Ranking 4 shapes of H₆⁵⁺

Shape I: Sites 1–6 are fixed at (0,0,0), (0,2,0), (1,1,1), (2,0,0), (2,2,0) and (3,3,1), in units of 3.5/√3.
Shape II: Sites 1–6 are fixed at (0,2,0), (1,1,1), (2,0,0), (2,2,0), (3,3,1) and (4,2,0), in units of 3.5/√3.
Shape III: Sites 1–6 are fixed at (0,1,0), (1,0,1), (2,1,0), (2,1,2), (3,2,1) and (4,1,2), in units of 3.5/√3.
Shape IV: Sites 1–6 are fixed at (0,0,0), (0,0,2), (0,2,0), (1,1,1), (2,0,2) and (2,2,2), in units of 3.5/√3.
Each site holds a proton. An electron in ℝ³ has H = −½Δ − Σ Zᵢ/rᵢ in atomic units, Zᵢ being the 6 charges and rᵢ its distances to them. How do I, II, III and IV rank by the ground energy E, and by E + U with the nuclear repulsion U?

Bounds are rounded outwards (lower ones down, upper ones up). Differences and the percentage come from the printed bounds.

First, each one's point group, its repulsion, and the upper bound from an atomic orbital exp(−Zᵢrᵢ) on the best site:
I (Cs): U = 5/3.5 + 4/√(49/3) + 3/√(98/3) + 2/√(134.75/3) + 1/√(232.75/3) is in [3.35515, 3.35516]. Site 3 feels the potential 4/3.5 + 1/5.72 ≈ 1.32, and gives E ≤ −1.81.
II (C₁): U = 5/3.5 + 3/√(49/3) + 3/√(98/3) + 3/√(134.75/3) + 1/√(196/3) is in [3.26711, 3.26712]. Site 4 feels the potential 2/3.5 + 3/4.04 ≈ 1.31, and gives E ≤ −1.81.
III (Ci): U = 6/3.5 + 3/√(49/3) + 3/√(98/3) + 2/√(134.75/3) + 1/√(245/3) is in [3.39055, 3.39056]. Site 3 feels the potential 2/3.5 + 2/4.04 + 1/5.72 ≈ 1.24, and gives E ≤ −1.73.
IV (Cs): U = 5/3.5 + 4/√(49/3) + 4/√(98/3) + 2/7 is in [3.40388, 3.40389]. Site 4 feels the potential 5/3.5 ≈ 1.43, and gives E ≤ −1.92.

By Lieb's monotonicity theorem, E can't fall if none of the 15 distances shrinks. No matching of equal nuclei does that for any two of I, II, III and IV.

Write E = −k²/2. Relative to −½Δ + k²/2, each k/rᵢ has the eigenvalue 1/n on the nth shell of Sturmians (hydrogen orbitals with exponent k) about its site. Raising these to 1/(N+1) past shell N can only strengthen the attraction, and dropping them only weaken it, so finite matrices enclose E (Birman–Schwinger). The table has these enclosures, and how many of the 6 pairs they order.
N | I | II | III | IV | by E | by E+U | time
2 | [−3.56, −0.98] | [−3.56, −0.94] | [−3.56, −0.98] | [−3.56, −0.98] | 0 | 0 | 60 ms
4 | [−2.14, −1.56] | [−2.12, −1.48] | [−2.13, −1.53] | [−2.15, −1.59] | 0 | 0 | 90 ms
6 | [−1.96, −1.81] | [−1.91, −1.79] | [−1.94, −1.79] | [−1.991, −1.903] | 0 | 0 | 0.2 s
8 | [−1.925, −1.881] | [−1.880, −1.838] | [−1.903, −1.859] | [−1.968, −1.934] | 4 | 5 | 1.3 s

N = 8 leaves open I/III, II/III in E, and I/IV in E + U. The ground state is invariant under its point group, and the same shells give a floor ρ under the second invariant level. So an invariant Gaussian trial function with variance σ² has Temple's E ≥ ⟨H⟩ − σ²/(ρ − ⟨H⟩).
I: 441 functions (13 s) give E ≤ ⟨H⟩ ≤ −1.908547 and σ² ≤ 3.32×10⁻⁵; with ρ = −1.73, E(I) ≥ −1.908547 − 3.32×10⁻⁵/0.178547 ≥ −1.90874.
II: 678 functions (17 s) give E ≤ ⟨H⟩ ≤ −1.862875 and σ² ≤ 2.50×10⁻⁵; with ρ = −1.72, E(II) ≥ −1.862875 − 2.50×10⁻⁵/0.142875 ≥ −1.86305.
III: 339 functions (9.2 s) give E ≤ ⟨H⟩ ≤ −1.885877 and σ² ≤ 5.32×10⁻⁵; with ρ = −1.61, E(III) ≥ −1.885877 − 5.32×10⁻⁵/0.275877 ≥ −1.88607.
IV: 390 functions (11 s) give E ≤ ⟨H⟩ ≤ −1.954288 and σ² ≤ 2.97×10⁻⁵; with ρ = −1.68, E(IV) ≥ −1.954288 − 2.97×10⁻⁵/0.274288 ≥ −1.95440.

With the best bounds above, the differences in E are I − IV in [0.04554, 0.04586], III − I in [0.02247, 0.02287] and II − III in [0.02282, 0.02320]. So IV < I < III < II. The widest enclosure is 0.21% of the least difference between IV and II, 0.091238. Despite a smaller U, I binds the electron better than III. The single orbitals wrongly put II below III. The differences in E + U are I − II in [0.04216, 0.04256], IV − I in [0.00286, 0.00320] and III − IV in [0.05487, 0.05521]. So II < I < IV < III. IV beats III although its nuclei repel more.